Example 1. Bounds on the energies of 5 species with the same number of valence electrons, in 6-31G

We compare the cyanate ion, cyanic acid, triplet cyanic acid, triplet metaboric acid and ethynol, each in its own Hartree–Fock orbitals. In each case H is the Hamiltonian in those orbitals, defined by its integrals rounded to doubles, and E₀ is its lowest energy at the stated spin, or its lowest singlet energy if none is stated, in that finite basis and not the continuum. Energies are in millihartree, measured from that case's Hartree–Fock energy as printed. Hartree–Fock means the solution that our iterations reach, which need not be the lowest. Bounds are proved, rounding errors included, and other numbers are only computed. The bounds are rounded outwards, and the windows between them come from the printed numbers, as do percentages. A solve can stop short of its optimum, usually by under 0.1 millihartree, so two solves of the same program can differ slightly.

A lower bound L comes from a semidefinite program that writes H − L as a sum of squares, plus terms that vanish at this electron number and spin. The P, Q and G conditions supply the squares O†O in which O is a sum of terms a_p a_q (P), of terms a†_p a†_q (Q), or of terms a†_p a_q and a constant (G). The T2′ condition supplies (C + u)†(C + u) + (C + v)(C + v)†, whose three-body parts cancel. Here C is a sum of cubic terms a†_p a_q a_r, and u and v are sums of single annihilators. The T1 condition supplies C†C + CC† with C a sum of terms a_p a_q a_r. For a singlet, T1 and T2′ each split by the spin of C, into a doublet and a quartet part. At higher spin we take the state with S_z = S, and use those names for the terms that change S_z by ½ and by 3/2. The quartet part of T2′ has no u or v, so it is plain T2. The dual program minimizes the energy over one- and two-electron density matrices that give the vanishing terms a zero mean and no allowed square a negative one. No real state need have these relaxed density matrices. A square's mean is a quadratic form in its coefficients, so each condition says that this form's matrix has no negative eigenvalue. To write it, we normal-order the terms with respect to Hartree–Fock, and count distinct products of spin-orbital operators as orthonormal.

In the tables of lower bounds, each row adds its own conditions to P, Q and G. T2′ there means its doublet part. Some rows restrict the index triples pqr of C, but not u and v. Occupied means filled or half filled in Hartree–Fock, and outer orbitals are the empty ones beyond the valence shells. Before the bound comes the lowest eigenvalue of the added matrix at the relaxed density matrices of P, Q and G (in the last row, of T1 and the T2 quartet at those of T2′), in thousandths. A negative eigenvalue is a violation, and any above −0.05 is shown as 0.

Upper bounds come from selected-CI trial states of up to about a million determinants. For each state we try two or more choices of orbitals and starting point, suggested by a rough solve with the whole T2′ doublet, and keep the most promising. The number in brackets after each upper bound is the state's second-order perturbation correction, which estimates how far the bound is from the truth, unless the search has missed a lower state. Where a second-order correction has too many terms to sum, we estimate it from a random sample of them. After the rough solve, each solve starts near the trial state's density matrices or from an earlier solution, so a relaxed value that hardly affects the lower bound can stay too close to the trial state's. To gauge the correlation, we look at some of the strongest pair excitations, which move both electrons of a filled orbital i to an empty one a. Each couples to Hartree–Fock by K = (ia|ia) and lies Δ above it, so mixing in that one alone changes the energy by Δ/2 − √(Δ²/4 + K²).

The cyanate ion (CNO⁻, SMILES N#C[O-]). Its nuclei are fixed at these points, in Å:
N 0 0 −1.241
C 0 0 −0.073
O 0 0 1.14
We keep 16 electrons in 24 localized RHF/6-31G orbitals, and freeze 6 core electrons. They are 8 filled, 4 empty valence and 12 outer, and the Hartree–Fock energy is −167.10798 hartree.
Pair excitations: πx(N–C) → πx*(N–C) has K = 137 and Δ = 995, which give −18.5; σ(C–O) → σ*(C–O) has K = 181 and Δ = 2947, which give −11.1.
The trial state has 0.287 electrons in the empty orbitals, and gives E₀ ≤ −329.8 (−2.0).
conditions | T2′ triples | lowest eigenvalue | E₀ ≥ | window | electrons in empty orbitals
P, Q and G alone | 0 | – | −414.8 | 85.0 | 0.401
T2′ with p occupied | 4608 | −24.7 | −371.2 | 41.4 | 0.386
T2′ with q or r occupied | 7680 | −27.4 | −346.5 | 16.7 | 0.338
T2′ with at least one index occupied | 9728 | −30.6 | −338.5 | 8.7 | 0.319
T2′ in full | 13824 | −33.3 | −334.9 | 5.1 | 0.306
T2′, T1 and the T2 quartet | – | −0.2 | −334.9 | 5.1 | 0.306

Cyanic acid (CHNO, SMILES OC#N). Its nuclei are fixed at these points, in Å:
O 0.107 −1.095 0
C 0.009 0.178 0
N −0.024 1.319 0
H −0.746 −1.544 0
We keep 16 electrons in 26 localized RHF/6-31G orbitals, and freeze 6 core electrons. They are 8 filled, 5 empty valence and 13 outer, and the Hartree–Fock energy is −167.63332 hartree.
Pair excitations: π(C–N) → π*(C–N) has K = 158 and Δ = 913, which give −26.6; πz(C–N) → πz*(C–N) has K = 154 and Δ = 934, which give −24.7.
The trial state has 0.288 electrons in the empty orbitals, and gives E₀ ≤ −332.7 (−2.6).
conditions | T2′ triples | lowest eigenvalue | E₀ ≥ | window | electrons in empty orbitals
P, Q and G alone | 0 | – | −416.8 | 84.1 | 0.408
T2′ with p occupied | 5408 | −26.8 | −373.8 | 41.1 | 0.390
T2′ with q or r occupied | 9152 | −28.4 | −349.5 | 16.8 | 0.340
T2′ with at least one index occupied | 11744 | −31.9 | −341.6 | 8.9 | 0.319
T2′ in full | 17576 | −34.0 | −338.1 | 5.4 | 0.307
T2′, T1 and the T2 quartet | – | −0.1 | −338.1 | 5.4 | 0.307

Triplet cyanic acid (CHNO, SMILES OC#N). Its nuclei are fixed at these points, in Å:
O −0.035 1.029 0
C 0.485 −0.171 0
N −0.23 −1.189 0
H −1.011 1.119 0
We keep 16 electrons in 26 localized ROHF/6-31G orbitals of the triplet, and freeze 6 core electrons. They are 7 filled, 2 half filled, 4 empty valence and 13 outer, and the Hartree–Fock energy is −167.52757 hartree.
Pair excitations: πz(C–N) → πz*(C–N) has K = 150 and Δ = 803, which give −27.1; σ(O–H) → σ*(O–H) has K = 172 and Δ = 2130, which give −13.8.
The trial state has 0.265 electrons in the empty orbitals, and gives E₀ ≤ −299.9 (−5.3).
conditions | T2′ triples | lowest eigenvalue | E₀ ≥ | window | electrons in empty orbitals
P, Q and G alone | 0 | – | −404.7 | 104.8 | 0.419
T2′ with p occupied | 6084 | −46.4 | −351.9 | 52.0 | 0.387
T2′ with q or r occupied | 10062 | −43.7 | −319.8 | 19.9 | 0.330
T2′ with at least one index occupied | 12663 | −53.2 | −311.9 | 12.0 | 0.310
T2′ in full | 17576 | −53.8 | −308.9 | 9.0 | 0.298
T2′, T1 and the T2 quartet | – | −0.5 | −308.8 | 8.9 | 0.297

Triplet metaboric acid (BHO₂, SMILES OB=O, with its heavy atoms numbered from the left). Its nuclei are fixed at these points, in Å:
O1 −0.06 −1.033 0
B 0.667 0.129 0
O3 −0.229 1.08 0
H −1.029 −1.02 0
We keep 16 electrons in 26 localized ROHF/6-31G orbitals of the triplet, and freeze 6 core electrons. They are 7 filled, 2 half filled, 4 empty valence and 13 outer, and the Hartree–Fock energy is −174.87942 hartree.
Pair excitations: σ(O1–H) → σ*(O1–H) has K = 180 and Δ = 2063, which give −15.6; σ(O1–B) → σ*(O1–B) has K = 134 and Δ = 2603, which give −6.9.
The trial state has 0.198 electrons in the empty orbitals, and gives E₀ ≤ −266.7 (−4.3).
conditions | T2′ triples | lowest eigenvalue | E₀ ≥ | window | electrons in empty orbitals
P, Q and G alone | 0 | – | −347.3 | 80.6 | 0.319
T2′ with p occupied | 6084 | −35.9 | −308.2 | 41.5 | 0.290
T2′ with q or r occupied | 10062 | −31.0 | −281.0 | 14.3 | 0.243
T2′ with at least one index occupied | 12663 | −39.8 | −275.7 | 9.0 | 0.229
T2′ in full | 17576 | −40.3 | −273.9 | 7.2 | 0.222
T2′, T1 and the T2 quartet | – | −0.5 | −273.7 | 7.0 | 0.221

Ethynol (C₂H₂O, SMILES C#CO, with its heavy atoms numbered from the left). Its nuclei are fixed at these points, in Å:
C1 0.022 −1.318 0
C2 −0.015 −0.123 0
O −0.105 1.178 0
H4 0.029 −2.364 0
H5 0.769 1.584 0
We keep 16 electrons in 28 localized RHF/6-31G orbitals, and freeze 6 core electrons. They are 8 filled, 6 empty valence and 14 outer, and the Hartree–Fock energy is −151.59764 hartree.
Pair excitations: π(C1–C2) → π*(C1–C2) has K = 139 and Δ = 831, which give −22.6; πz(C1–C2) → πz*(C1–C2) has K = 136 and Δ = 846, which give −21.3.
The trial state has 0.300 electrons in the empty orbitals, and gives E₀ ≤ −318.0 (−2.3).
conditions | T2′ triples | lowest eigenvalue | E₀ ≥ | window | electrons in empty orbitals
P, Q and G alone | 0 | – | −399.4 | 81.4 | 0.425
T2′ with p occupied | 6272 | −25.9 | −357.6 | 39.6 | 0.403
T2′ with q or r occupied | 10752 | −28.7 | −335.1 | 17.1 | 0.357
T2′ with at least one index occupied | 13952 | −30.4 | −326.8 | 8.8 | 0.334
T2′ in full | 21952 | −34.2 | −323.3 | 5.3 | 0.320
T2′, T1 and the T2 quartet | – | −0.1 | −323.3 | 5.3 | 0.320

Last, some of the windows as shares of the correlation energy, which we estimate as the trial energy plus its second-order correction. The Hartree–Fock solution that we measure it from is the one that our iterations reach, and need not be the lowest.
species | electrons | orbitals | correlation energy | P, Q and G alone | T2′ with q or r occupied | T2′ in full
the cyanate ion | 16 | 24 | −331.8 | 26% | 5.0% | 1.5%
cyanic acid | 16 | 26 | −335.3 | 25% | 5.0% | 1.6%
triplet cyanic acid | 16 | 26 | −305.2 | 34% | 6.5% | 2.9%
triplet metaboric acid | 16 | 26 | −271.0 | 30% | 5.3% | 2.7%
ethynol | 16 | 28 | −320.3 | 25% | 5.3% | 1.7%
By that estimate, most of the narrowest window is due to the lower bound for the cyanate ion and ethynol, and to the trial state for triplet cyanic acid and triplet metaboric acid.

Example 2. Bounds on the energies of 7 species with the same heavy atoms, in STO-3G

The definitions and methods carry over from above, with every symbol now referring to this example.

We compare the molecule C₃H₅NO (SMILES OC1=NCC1), the molecule C₃H₅NO (SMILES CC1=NCO1), the triplet C₃H₅NO (SMILES [CH]C(O)N=C), the molecule C₃H₅NO (SMILES CCN=C=O), the molecule C₃H₅NO (SMILES C=NC=CO), the cation C₃H₆NO⁺ (SMILES CCN=C=[OH+]) and the molecule C₃H₇NO (SMILES CCN=CO), each in its own Hartree–Fock orbitals. Energies are in millihartree, measured from that case's Hartree–Fock energy as printed.

In the tables of lower bounds, each row adds its own conditions to P, Q and G. Occupied means filled or half filled in Hartree–Fock. Before the bound comes the lowest eigenvalue of the added matrix at the relaxed density matrices of P, Q and G, in thousandths.

The molecule C₃H₅NO (SMILES OC1=NCC1, with its heavy atoms numbered from the left). Its nuclei are fixed at these points, in Å:
O 0.128 −1.802 0
C2 −0.007 −0.485 0
N −1.065 0.243 0
C4 −0.243 1.474 0
C5 1.03 0.59 0
H6 −0.749 −2.213 0
H7 −0.398 2.078 0.892
H8 −0.398 2.078 −0.892
H9 1.651 0.648 −0.891
H10 1.651 0.648 0.891
We keep 28 electrons in 25 localized RHF/STO-3G orbitals, and freeze 10 core electrons. They are 14 filled and 11 empty valence, and the Hartree–Fock energy is −242.64963 hartree.
Pair excitations: π(C2–N) → π*(C2–N) has K = 170 and Δ = 787, which give −35.2; σ(O–H6) → σ*(O–H6) has K = 182 and Δ = 2003, which give −16.4.
The trial state has 0.366 electrons in the empty orbitals, and gives E₀ ≤ −319.9 (−2.1).
conditions | T2′ triples | lowest eigenvalue | E₀ ≥ | window | electrons in empty orbitals
P, Q and G alone | 0 | – | −442.4 | 122.5 | 0.538
T2 quartet | – | −13.1 | −389.8 | 69.9 | 0.501
T2′ with q and r occupied | 4900 | −29.6 | −382.0 | 62.1 | 0.530
T2′ with p occupied | 8750 | −42.3 | −356.2 | 36.3 | 0.471
T2′ with at least one index occupied | 14294 | −48.9 | −328.3 | 8.4 | 0.397
T2′ in full | 15625 | −49.8 | −325.9 | 6.0 | 0.389

The molecule C₃H₅NO (SMILES CC1=NCO1, with its heavy atoms numbered from the left). Its nuclei are fixed at these points, in Å:
C1 0.008 −1.852 0
C2 −0.077 −0.384 0
N −1.056 0.452 0
C4 −0.033 1.489 0
O 0.988 0.471 0
H6 0.551 −2.19 −0.881
H7 0.551 −2.19 0.881
H8 −0.996 −2.267 0
H9 −0.004 2.101 0.9
H10 −0.004 2.101 −0.9
We keep 28 electrons in 25 localized RHF/STO-3G orbitals, and freeze 10 core electrons. They are 14 filled and 11 empty valence, and the Hartree–Fock energy is −242.65678 hartree.
Pair excitations: π(C2–N) → π*(C2–N) has K = 170 and Δ = 778, which give −35.5; σ(C4–O) → σ*(C4–O) has K = 184 and Δ = 1827, which give −18.3.
The trial state has 0.375 electrons in the empty orbitals, and gives E₀ ≤ −325.3 (−2.1).
conditions | T2′ triples | lowest eigenvalue | E₀ ≥ | window | electrons in empty orbitals
P, Q and G alone | 0 | – | −448.6 | 123.3 | 0.553
T2 quartet | – | −12.7 | −395.0 | 69.7 | 0.514
T2′ with q and r occupied | 4900 | −28.9 | −388.6 | 63.3 | 0.547
T2′ with p occupied | 8750 | −37.6 | −362.3 | 37.0 | 0.484
T2′ with at least one index occupied | 14294 | −43.6 | −334.1 | 8.8 | 0.408
T2′ in full | 15625 | −45.6 | −331.6 | 6.3 | 0.399

The triplet C₃H₅NO (SMILES [CH]C(O)N=C, with its heavy atoms numbered from the left). Its nuclei are fixed at these points, in Å:
C1 0.025 −1.429 −0.683
C2 −0.356 −0.049 −0.446
O −0.028 0.812 −1.507
N 0.369 0.362 0.745
C5 −0.065 0.133 1.898
H6 0.995 −1.88 −0.681
H7 −1.446 0.049 −0.32
H8 0.929 0.796 −1.629
H9 −1.008 −0.369 2.123
H10 0.546 0.44 2.735
We keep 28 electrons in 25 localized ROHF/STO-3G orbitals of the triplet, and freeze 10 core electrons. They are 13 filled, 2 half filled and 10 empty valence, and the Hartree–Fock energy is −242.52527 hartree.
Pair excitations: π(N–C5) → π*(N–C5) has K = 181 and Δ = 730, which give −42.4; σ(O–H8) → σ*(O–H8) has K = 184 and Δ = 2007, which give −16.7.
The trial state has 0.328 electrons in the empty orbitals, and gives E₀ ≤ −286.3 (−2.1).
conditions | T2′ triples | lowest eigenvalue | E₀ ≥ | window | electrons in empty orbitals
P, Q and G alone | 0 | – | −397.2 | 110.9 | 0.499
T2 quartet | – | −14.6 | −363.4 | 77.1 | 0.469
T2′ with q and r occupied | 5625 | −36.0 | −340.2 | 53.9 | 0.472
T2′ with p occupied | 9375 | −48.4 | −318.5 | 32.2 | 0.416
T2′ with at least one index occupied | 14625 | −53.7 | −293.8 | 7.5 | 0.355
T2′ in full | 15625 | −54.7 | −292.1 | 5.8 | 0.349

The molecule C₃H₅NO (SMILES CCN=C=O, with its heavy atoms numbered from the left). Its nuclei are fixed at these points, in Å:
C1 −0.005 0.777 −1.782
C2 0.017 −0.639 −1.217
N −0.028 −0.672 0.2
C4 0.001 −0.041 1.204
O 0.008 0.39 2.281
H6 0.855 1.341 −1.426
H7 −0.91 1.294 −1.474
H8 0.026 0.738 −2.868
H9 0.927 −1.161 −1.532
H10 −0.845 −1.208 −1.58
We keep 28 electrons in 25 localized RHF/STO-3G orbitals, and freeze 10 core electrons. They are 14 filled and 11 empty valence, and the Hartree–Fock energy is −242.65760 hartree.
Pair excitations: π′(N–C4) → π*(N–C4–O) has K = 131 and Δ = 1120, which give −15.1; σ(C1–H6) → σ*(C1–H6) has K = 163 and Δ = 1762, which give −15.0.
The trial state has 0.390 electrons in the empty orbitals, and gives E₀ ≤ −344.5 (−2.1).
conditions | T2′ triples | lowest eigenvalue | E₀ ≥ | window | electrons in empty orbitals
P, Q and G alone | 0 | – | −450.9 | 106.4 | 0.540
T2 quartet | – | −12.2 | −405.4 | 60.9 | 0.509
T2′ with q and r occupied | 4900 | −25.8 | −401.4 | 56.9 | 0.540
T2′ with p occupied | 8750 | −35.9 | −376.4 | 31.9 | 0.483
T2′ with at least one index occupied | 14294 | −42.0 | −352.4 | 7.9 | 0.422
T2′ in full | 15625 | −43.6 | −350.1 | 5.6 | 0.414

The molecule C₃H₅NO (SMILES C=NC=CO, with its heavy atoms numbered from the left). Its nuclei are fixed at these points, in Å:
C1 −0.207 −2.138 0
N −0.336 −0.881 0
C3 0.759 −0.047 0
C4 0.532 1.275 0
O −0.697 1.802 0
H6 −1.099 −2.745 0
H7 0.756 −2.655 0
H8 1.768 −0.452 0
H9 1.32 2.012 0
H10 −1.32 1.054 0
We keep 28 electrons in 25 localized RHF/STO-3G orbitals, and freeze 10 core electrons. They are 14 filled and 11 empty valence, and the Hartree–Fock energy is −242.60981 hartree.
Pair excitations: π(C1–N) → π*(C1–N) has K = 175 and Δ = 732, which give −39.7; π(C3–C4) → π*(C3–C4) has K = 151 and Δ = 738, which give −29.7.
The trial state has 0.433 electrons in the empty orbitals, and gives E₀ ≤ −337.2 (−1.8).
conditions | T2′ triples | lowest eigenvalue | E₀ ≥ | window | electrons in empty orbitals
P, Q and G alone | 0 | – | −465.3 | 128.1 | 0.643
T2 quartet | – | −18.6 | −412.1 | 74.9 | 0.606
T2′ with q and r occupied | 4900 | −31.9 | −406.4 | 69.2 | 0.634
T2′ with p occupied | 8750 | −41.5 | −380.9 | 43.7 | 0.576
T2′ with at least one index occupied | 14294 | −51.3 | −346.7 | 9.5 | 0.475
T2′ in full | 15625 | −55.0 | −343.8 | 6.6 | 0.462

The cation C₃H₆NO⁺ (SMILES CCN=C=[OH+], with its heavy atoms numbered from the left). Its nuclei are fixed at these points, in Å:
C1 −0.004 −0.672 −2.054
C2 0.006 0.639 −1.279
N −0.019 0.423 0.103
C4 −0.023 0.052 1.195
O 0.111 −0.278 2.367
H6 −0.907 −1.241 −1.853
H7 0.862 −1.279 −1.808
H8 0.027 −0.445 −3.116
H9 −0.866 1.252 −1.523
H10 0.909 1.219 −1.492
H11 −0.649 −0.36 2.972
We keep 28 electrons in 26 localized RHF/STO-3G orbitals, and freeze 10 core electrons. They are 14 filled and 12 empty valence, and the Hartree–Fock energy is −243.03330 hartree.
Pair excitations: π(N–C4) → π*(N–C4) has K = 157 and Δ = 1007, which give −23.9; π′(N–C4) → π*′(N–C4) has K = 146 and Δ = 1056, which give −19.8.
The trial state has 0.372 electrons in the empty orbitals, and gives E₀ ≤ −340.5 (−2.3).
conditions | T2′ triples | lowest eigenvalue | E₀ ≥ | window | electrons in empty orbitals
P, Q and G alone | 0 | – | −454.4 | 113.9 | 0.533
T2 quartet | – | −12.8 | −406.2 | 65.7 | 0.505
T2′ with q and r occupied | 5096 | −29.6 | −399.2 | 58.7 | 0.527
T2′ with p occupied | 9464 | −39.3 | −379.3 | 38.8 | 0.485
T2′ with at least one index occupied | 15848 | −46.2 | −348.8 | 8.3 | 0.405
T2′ in full | 17576 | −48.7 | −346.8 | 6.3 | 0.398

The molecule C₃H₇NO (SMILES CCN=CO, with its heavy atoms numbered from the left). Its nuclei are fixed at these points, in Å:
C1 0.661 −1.927 0
C2 −0.692 −1.219 0
N −0.7 0.215 0
C4 0.332 0.927 0
O 0.246 2.259 0
H6 1.236 −1.662 −0.885
H7 1.236 −1.662 0.885
H8 0.503 −3.002 0
H9 −1.269 −1.524 0.88
H10 −1.269 −1.524 −0.88
H11 1.378 0.607 0
H12 −0.692 2.505 0
We keep 30 electrons in 27 localized RHF/STO-3G orbitals, and freeze 10 core electrons. They are 15 filled and 12 empty valence, and the Hartree–Fock energy is −243.83351 hartree.
Pair excitations: π(N–C4) → π*(N–C4) has K = 170 and Δ = 793, which give −34.9; σ(O–H12) → σ*(O–H12) has K = 183 and Δ = 2003, which give −16.6.
The trial state has 0.366 electrons in the empty orbitals, and gives E₀ ≤ −324.0 (−1.9).
conditions | T2′ triples | lowest eigenvalue | E₀ ≥ | window | electrons in empty orbitals
P, Q and G alone | 0 | – | −439.7 | 115.7 | 0.527
T2 quartet | – | −11.9 | −386.8 | 62.8 | 0.487
T2′ with q and r occupied | 6075 | −30.1 | −381.0 | 57.0 | 0.514
T2′ with p occupied | 10935 | −36.9 | −357.1 | 33.1 | 0.460
T2′ with at least one index occupied | 17955 | −43.2 | −331.3 | 7.3 | 0.393
T2′ in full | 19683 | −47.1 | −329.4 | 5.4 | 0.386

Last, some of the windows as shares of the correlation energy, which we estimate as the trial energy plus its second-order correction. The Hartree–Fock solution that we measure it from is the one that our iterations reach, and need not be the lowest.
species | electrons | orbitals | correlation energy | P, Q and G alone | T2′ with p occupied | T2′ in full
the molecule C₃H₅NO (SMILES OC1=NCC1) | 28 | 25 | −322.0 | 38% | 11% | 1.9%
the molecule C₃H₅NO (SMILES CC1=NCO1) | 28 | 25 | −327.4 | 38% | 11% | 1.9%
the triplet C₃H₅NO (SMILES [CH]C(O)N=C) | 28 | 25 | −288.4 | 38% | 11% | 2.0%
the molecule C₃H₅NO (SMILES CCN=C=O) | 28 | 25 | −346.6 | 31% | 9.2% | 1.6%
the molecule C₃H₅NO (SMILES C=NC=CO) | 28 | 25 | −339.0 | 38% | 13% | 1.9%
the cation C₃H₆NO⁺ (SMILES CCN=C=[OH+]) | 28 | 26 | −342.8 | 33% | 11% | 1.8%
the molecule C₃H₇NO (SMILES CCN=CO) | 30 | 27 | −325.9 | 36% | 10% | 1.7%
By that estimate, most of the narrowest window is due to the lower bound in every case.